Bazley against Temple for masses 3/2, 1 and 5 and charges −1/2, −1 and 20

In the 3D continuum (ħ = 1), three particles with masses 3/2, 1 and 5 and charges −1/2, −1 and 20 have
H = p₁²/3 + p₂²/2 + p₃²/10 + 1/(2r₁₂) − 10/r₁₃ − 20/r₂₃.
E is the bottom of the spectrum at zero total momentum.

Final and intermediate bounds are rounded outwards (lower ones down, upper ones up), with the masses around a fixed centre rounded up. Gaps come from the printed bounds.

1. Bazley's projection. Since p₃² = (p₁ + p₂)² = −p₁²/4 + p₂²/5 + 0.8((5/4)p₁ + p₂)², the kinetic energy is at least that of masses 1.63 and 0.962 around a fixed centre. Without 1/(2r₁₂) the ground state is exp(−16.3r₁₃ − 19.24r₂₃), at −163/2 − 192.4 = −273.9, and the next level is 489/8 higher. That alone gives E ≥ −273.9. The bare ground state has ⟨r₁₂⟩ = 3/32.6 + 3/38.48 − (3·16.3² + 7·16.3·19.24 + 3·19.24²)/(2·35.54³) ≤ 0.1243, so by Cauchy–Schwarz 1/(2r₁₂) is at least (1/2)/0.1243 times its projector. That lifts this one state and leaves the next level where it is.
E ≥ −273.9 + min((1/2)/0.1243, 489/8) ≥ −269.878. It also shows that H's second level is at least −212.775.

2. Unscreened exponents. For ψ = exp(−11.5r₁₃ − 16.7r₂₃),
Hψ/ψ = −673927/3000 − 1/(30r₁₃) + 0.04/r₂₃ + 1/(2r₁₂) − 38.41·cos θ, with θ the angle at 3.
1/r₁₃ has mean and standard deviation 11.5, and 1/r₂₃ has 16.7; cos θ has mean 0 and variance 1/3. These are independent. Particle 2's cloud has the potential 1/r − (16.7 + 1/r)e^(−33.4r), and ⟨1/r₁₂²⟩ = ∫k dk/((1 + k²/529)(1 + k²/1115.56))².
⟨1/r₁₂⟩ = 11.5·16.7·(11.5² + 3·11.5·16.7 + 16.7²)/28.2³ ≈ 8.454963
⟨1/r₁₂²⟩ = 2·192.05²·411.14/146.64² − 8·192.05⁴·ln(16.7/11.5)/146.64³ ≈ 122.8347, so Var(1/r₁₂) ≈ 51.348
⟨1/(r₁₂r₁₃)⟩ = 11.5²·16.7·44.9/28.2² ≈ 124.6982, so their covariance is about 27.466
⟨1/(r₁₂r₂₃)⟩ = 16.7²·11.5·39.7/28.2² ≈ 160.1117, so their covariance is about 18.914
⟨cos θ/r₁₂⟩ = 192.05²/28.2³ ≈ 1.6447
H's mean is −673927/3000 − (1/30)·11.5 + 0.04·16.7 + (1/2)·8.454963, between −220.131 and −220.130, so E ≤ −220.130. Its variance, about ((1/30)·11.5)² + (0.04·16.7)² + 38.41²/3 + (1/4)·51.348 − (1/30)·27.466 + 0.04·18.914 − 38.41·1.6447, is at most 441.9.
Temple's inequality, mean − variance/(second level − mean), gives E ≥ −220.131 − 441.9/(220.130 − 212.775) ≥ −280.213.

3. Screened exponents. For ψ = exp(−11.3r₁₃ − 16.6r₂₃),
Hψ/ψ = −132401/600 − 31/(150r₁₃) − 0.08/r₂₃ + 1/(2r₁₂) − 37.516·cos θ.
1/r₁₃ has mean and standard deviation 11.3, and 1/r₂₃ has 16.6.
⟨1/r₁₂⟩ = 11.3·16.6·(11.3² + 3·11.3·16.6 + 16.6²)/27.9³ ≈ 8.343467
⟨1/r₁₂²⟩ = 2·187.58²·403.25/147.87² − 8·187.58⁴·ln(16.6/11.3)/147.87³ ≈ 119.6661, so Var(1/r₁₂) ≈ 50.053
⟨1/(r₁₂r₁₃)⟩ = 11.3²·16.6·44.5/27.9² ≈ 121.1760, so their covariance is about 26.895
⟨1/(r₁₂r₂₃)⟩ = 16.6²·11.3·39.2/27.9² ≈ 156.8095, so their covariance is about 18.308
⟨cos θ/r₁₂⟩ = 187.58²/27.9³ ≈ 1.6202
H's mean is −132401/600 − (31/150)·11.3 − 0.08·16.6 + (1/2)·8.343467, between −220.160 and −220.159, so E ≤ −220.159. Its variance, about ((31/150)·11.3)² + (0.08·16.6)² + 37.516²/3 + (1/4)·50.053 − (31/150)·26.895 − 0.08·18.308 − 37.516·1.6202, is at most 421.1.
Temple's inequality gives E ≥ −220.160 − 421.1/(220.159 − 212.775) ≥ −277.189.

Result: −269.878 ≤ E ≤ −220.159. Relative to the trial state's total binding, 220.159, the gaps are 24.4% (no repulsion), 22.6% (Bazley), 27.3% (Temple, unscreened exponents) and 25.9% (Temple, screened exponents). A large basis gives −221.371 (uncertified), 48.507 above the lower bound and 1.212 below the upper. By Eckart's inequality, the ground state's weight in exp(−11.3r₁₃ − 16.6r₂₃) is at least (220.159 − 212.775)/(269.878 − 212.775) ≥ 0.12.

Second case. Three particles with masses 3/2, 1 and 5 and charges −3/4, −1 and 20 have
H = p₁²/3 + p₂²/2 + p₃²/10 + 3/(4r₁₂) − 15/r₁₃ − 20/r₂₃.

1. Bazley's projection. Since p₃² = (p₁ + p₂)² = p₁²/10 − p₂²/9 + (10/9)(0.9p₁ + p₂)², the kinetic energy is at least that of masses 1.46 and 1.03 around a fixed centre. Without 3/(4r₁₂) the ground state is exp(−21.9r₁₃ − 20.6r₂₃), at −657/4 − 206 = −1481/4, and the next level is 1971/16 higher. That alone gives E ≥ −370.25. The bare ground state has ⟨r₁₂⟩ = 3/43.8 + 3/41.2 − (3·21.9² + 7·21.9·20.6 + 3·20.6²)/(2·(85/2)³) ≤ 0.1031, so by Cauchy–Schwarz 3/(4r₁₂) is at least (3/4)/0.1031 times its projector.
E ≥ −1481/4 + min((3/4)/0.1031, 1971/16) ≥ −362.976. It also shows that H's second level is at least −247.063.

2. Unscreened exponents. For ψ = exp(−17.3r₁₃ − 16.7r₂₃),
Hψ/ψ = −891079/3000 − 1/(150r₁₃) + 0.04/r₂₃ + 3/(4r₁₂) − 57.782·cos θ, with θ the angle at 3.
1/r₁₃ has mean and standard deviation 17.3, and 1/r₂₃ has 16.7; cos θ has mean 0 and variance 1/3. These are independent. Particle 2's cloud has the potential 1/r − (16.7 + 1/r)e^(−33.4r), and ⟨1/r₁₂²⟩ = ∫k dk/((1 + k²/1197.16)(1 + k²/1115.56))².
⟨1/r₁₂⟩ = 17.3·16.7·(17.3² + 3·17.3·16.7 + 16.7²)/34³ ≈ 10.62103
⟨1/r₁₂²⟩ = 2·288.91²·578.18/20.4² − 8·288.91⁴·ln(17.3/16.7)/20.4³ ≈ 192.5347, so Var(1/r₁₂) ≈ 79.728
⟨1/(r₁₂r₁₃)⟩ = 17.3²·16.7·50.7/34² ≈ 219.2092, so their covariance is about 35.465
⟨1/(r₁₂r₂₃)⟩ = 16.7²·17.3·51.3/34² ≈ 214.1108, so their covariance is about 36.740
⟨cos θ/r₁₂⟩ = 288.91²/34³ ≈ 2.1237
H's mean is −891079/3000 − (1/150)·17.3 + 0.04·16.7 + (3/4)·10.62103, between −288.508 and −288.507, so E ≤ −288.507. Its variance, about ((1/150)·17.3)² + (0.04·16.7)² + 57.782²/3 + (9/16)·79.728 − 0.01·35.465 + 0.06·36.740 − 86.673·2.1237, is at most 976.1.
Temple's inequality, mean − variance/(second level − mean), gives E ≥ −288.508 − 976.1/(288.507 − 247.063) ≥ −312.061.

3. Screened exponents. For ψ = exp(−17r₁₃ − 16.5r₂₃),
Hψ/ψ = −3463/12 − 4/(15r₁₃) − 0.2/r₂₃ + 3/(4r₁₂) − 56.1·cos θ.
1/r₁₃ has mean and standard deviation 17, and 1/r₂₃ has 16.5.
⟨1/r₁₂⟩ = 17·16.5·(17² + 3·17·16.5 + 16.5²)/33.5³ ≈ 10.465952
⟨1/r₁₂²⟩ = 2·280.5²·561.25/16.75² − 8·280.5⁴·ln(17/16.5)/16.75³ ≈ 186.95001, so Var(1/r₁₂) ≈ 77.414
⟨1/(r₁₂r₁₃)⟩ = 17²·16.5·50/33.5² ≈ 212.45266, so their covariance is about 34.531
⟨1/(r₁₂r₂₃)⟩ = 16.5²·17·50.5/33.5² ≈ 208.26609, so their covariance is about 35.578
⟨cos θ/r₁₂⟩ = 280.5²/33.5³ ≈ 2.0928
H's mean is −3463/12 − (4/15)·17 − 0.2·16.5 + (3/4)·10.465952, between −288.568 and −288.567, so E ≤ −288.567. Its variance, about ((4/15)·17)² + (0.2·16.5)² + 56.1²/3 + (9/16)·77.414 − 0.4·34.531 − 0.3·35.578 − 84.15·2.0928, is at most 923.5.
Temple's inequality gives E ≥ −288.568 − 923.5/(288.567 − 247.063) ≥ −310.819.

Result: −310.819 ≤ E ≤ −288.567. Relative to the trial state's total binding, 288.567, the gaps are 28.3% (no repulsion), 25.8% (Bazley), 8.1% (Temple, unscreened exponents) and 7.7% (Temple, screened exponents). A large basis gives −290.519 (uncertified). By Eckart's inequality, the ground state's weight in exp(−17r₁₃ − 16.5r₂₃) is at least (288.567 − 247.063)/(310.819 − 247.063) ≥ 0.65.

Third case. Three particles with masses 3/2, 1 and 5 and charges −3/2, −1 and 20 have
H = p₁²/3 + p₂²/2 + p₃²/10 + 3/(2r₁₂) − 30/r₁₃ − 20/r₂₃.

1. Bazley's projection. Since p₃² = (p₁ + p₂)² = 0.4p₁² − 2p₂²/3 + (5/3)(0.6p₁ + p₂)², the kinetic energy is at least that of masses 1.34 and 1.16 around a fixed centre. Without 3/(2r₁₂) the ground state is exp(−40.2r₁₃ − 23.2r₂₃), at −603 − 232 = −835, and the next level is 174 higher. That alone gives E ≥ −835. The bare ground state has ⟨r₁₂⟩ = 3/80.4 + 3/46.4 − (3·40.2² + 7·40.2·23.2 + 3·23.2²)/(2·63.4³) ≤ 0.07648, so by Cauchy–Schwarz 3/(2r₁₂) is at least (3/2)/0.07648 times its projector.
E ≥ −835 + min((3/2)/0.07648, 174) ≥ −815.39. It also shows that H's second level is at least −661.

2. Unscreened exponents. For ψ = exp(−34.6r₁₃ − 16.7r₂₃),
Hψ/ψ = −205831/300 − 1/(75r₁₃) + 0.04/r₂₃ + 3/(2r₁₂) − 115.564·cos θ, with θ the angle at 3.
1/r₁₃ has mean and standard deviation 34.6, and 1/r₂₃ has 16.7; cos θ has mean 0 and variance 1/3. These are independent. Particle 2's cloud has the potential 1/r − (16.7 + 1/r)e^(−33.4r), and ⟨1/r₁₂²⟩ = ∫k dk/((1 + k²/4788.64)(1 + k²/1115.56))².
⟨1/r₁₂⟩ = 34.6·16.7·(34.6² + 3·34.6·16.7 + 16.7²)/51.3³ ≈ 13.7366
⟨1/r₁₂²⟩ = 2·577.82²·1476.05/918.27² − 8·577.82⁴·ln(34.6/16.7)/918.27³ ≈ 329.926, so Var(1/r₁₂) ≈ 141.23
⟨1/(r₁₂r₁₃)⟩ = 34.6²·16.7·68/51.3² ≈ 516.586, so their covariance is about 41.300
⟨1/(r₁₂r₂₃)⟩ = 16.7²·34.6·85.9/51.3² ≈ 314.969, so their covariance is about 85.568
⟨cos θ/r₁₂⟩ = 577.82²/51.3³ ≈ 2.4731
H's mean is −205831/300 − (1/75)·34.6 + 0.04·16.7 + (3/2)·13.7366, between −665.30 and −665.29, so E ≤ −665.29. Its variance, about ((1/75)·34.6)² + (0.04·16.7)² + 115.564²/3 + (9/4)·141.23 − 0.04·41.300 + 0.12·85.568 − 346.692·2.4731, is at most 3922.
Temple's inequality, mean − variance/(second level − mean), gives E ≥ −665.30 − 3922/(665.29 − 661) ≥ −1579.52.

3. Screened exponents. For ψ = exp(−34.4r₁₃ − 16r₂₃),
Hψ/ψ = −249896/375 − 14/(75r₁₃) − 0.8/r₂₃ + 3/(2r₁₂) − 110.08·cos θ.
1/r₁₃ has mean and standard deviation 34.4, and 1/r₂₃ has 16.
⟨1/r₁₂⟩ = 34.4·16·(34.4² + 3·34.4·16 + 16²)/50.4³ ≈ 13.28691
⟨1/r₁₂²⟩ = 2·550.4²·1439.36/927.36² − 8·550.4⁴·ln(34.4/16)/927.36³ ≈ 309.3808, so Var(1/r₁₂) ≈ 132.84
⟨1/(r₁₂r₁₃)⟩ = 34.4²·16·66.4/50.4² ≈ 494.9301, so their covariance is about 37.860
⟨1/(r₁₂r₂₃)⟩ = 16²·34.4·84.8/50.4² ≈ 293.9904, so their covariance is about 81.400
⟨cos θ/r₁₂⟩ = 550.4²/50.4³ ≈ 2.3663
H's mean is −249896/375 − (14/75)·34.4 − 0.8·16 + (3/2)·13.28691, between −665.69 and −665.68, so E ≤ −665.68. Its variance, about ((14/75)·34.4)² + (0.8·16)² + 110.08²/3 + (9/4)·132.84 − 0.56·37.860 − 2.4·81.400 − 330.24·2.3663, is at most 3546.
Temple's inequality gives E ≥ −665.69 − 3546/(665.68 − 661) ≥ −1423.39.

Result: −815.39 ≤ E ≤ −665.68. Relative to the trial state's total binding, 665.68, the gaps are 25.4% (no repulsion), 22.5% (Bazley), 137% (Temple, unscreened exponents) and 114% (Temple, screened exponents). A large basis gives −668.95 (uncertified). By Eckart's inequality, the ground state's weight in exp(−34.4r₁₃ − 16r₂₃) is at least (665.68 − 661)/(815.39 − 661) ≥ 0.03.